A Delsarte–Yudin test of a set of 3 × 3 × 12 product states as a ground state of 1/(r² + 2) on ℂP¹¹

N = 108 pure states of a system with 12 levels act as classical particles. Unit vectors x and y have the distance r = √(1 − |⟨x,y⟩|²). The energy E sums 1/(r² + 2) over all 5778 pairs, and E₀ is its minimum. The candidate is the products of one each of a qubit's 3 trine states, a qubit's 3 trine states and a qutrit's 12 stabilizer states.

Bounds are rounded outwards (lower ones down, upper ones up). Unlike other decimals, differences from a bound (also as percentages) use its printed value, and shares of the slack are rounded so that they add up.

Squared overlaps multiply. Within the factors they are 1 (×1), 1/4 (×2); 1 (×1), 1/4 (×2); 1 (×1), 1/3 (×9), 0 (×2).

With t = |⟨x,y⟩|², a pair has f(t) = 1/(3 − t). The zonal polynomials of ℂP¹¹ are P₁ = (12t − 1)/11, P₂ = (91t² − 26t + 1)/66, P₃ = (560t³ − 315t² + 42t − 1)/286, … Decimals are calculated from unrounded values, and then rounded.
t | partners n | f | P₁ | P₂ | P₃
0 | 18 | 1/3 | −1/11 | 1/66 | −1/286
1/48 | 36 | 48/143 | −3/44 | 1147/152064 | −887/988416
1/16 | 4 | 16/47 | −1/44 | −23/5632 | 17/9152
1/12 | 36 | 12/35 | 0 | −7/864 | 25/11232
1/4 | 4 | 4/11 | 2/11 | 1/352 | −23/4576
1/3 | 9 | 3/8 | 3/11 | 1/27 | −17/3861
So E/N = ½ Σ n f = 6264611/342160. The candidate's structure factors S_k = 1 + Σ n P_k are S₁ = 0, S₂ = 1113/704, S₃ = 8535/9152, so it's a 1-design. Any configuration's S_k are sums of squares, and for h = Σ c_k P_k,
2E/N = 108c₀ − h(1) + Σ n (f − h) + Σ_(k≥1) c_k S_k.
A bound needs h ≤ f and c₁, c₂, … ≥ 0.

With S₁ = 0 the 107 partners have the mean t = 8/107, so Jensen's inequality suggests a tangent nearby. At t = 1/13, f = 13/38 and f′ = 169/1444, so the tangent is h = 5941/17328 + (1859/17328) P₁. The slack f − h = (169/1444)(t − 1/13)²/(3 − t) is nonnegative on [0, 1). Hence E₀/N ≥ (108c₀ − h(1))/2 = (108 × 5941/17328 − 325/722)/2, and
18.2891 ≤ E₀/N ≤ 18.3091.

These bounds differ by 0.0200, which is 42% of the 0.0471 saved over random positions. Of the slack, 10.4% comes from t = 0, 11.2% from t = 1/48, 0.1% from t = 1/16, 0.2% from t = 1/12, 12.8% from t = 1/4 and 65.3% from t = 1/3. The candidate is not a ground state: numerical descent reaches a verified E/N ≤ 18.2902, which is below the candidate's E/N by 0.0188, or 94% of the gap. So 18.2891 ≤ E₀/N ≤ 18.2902.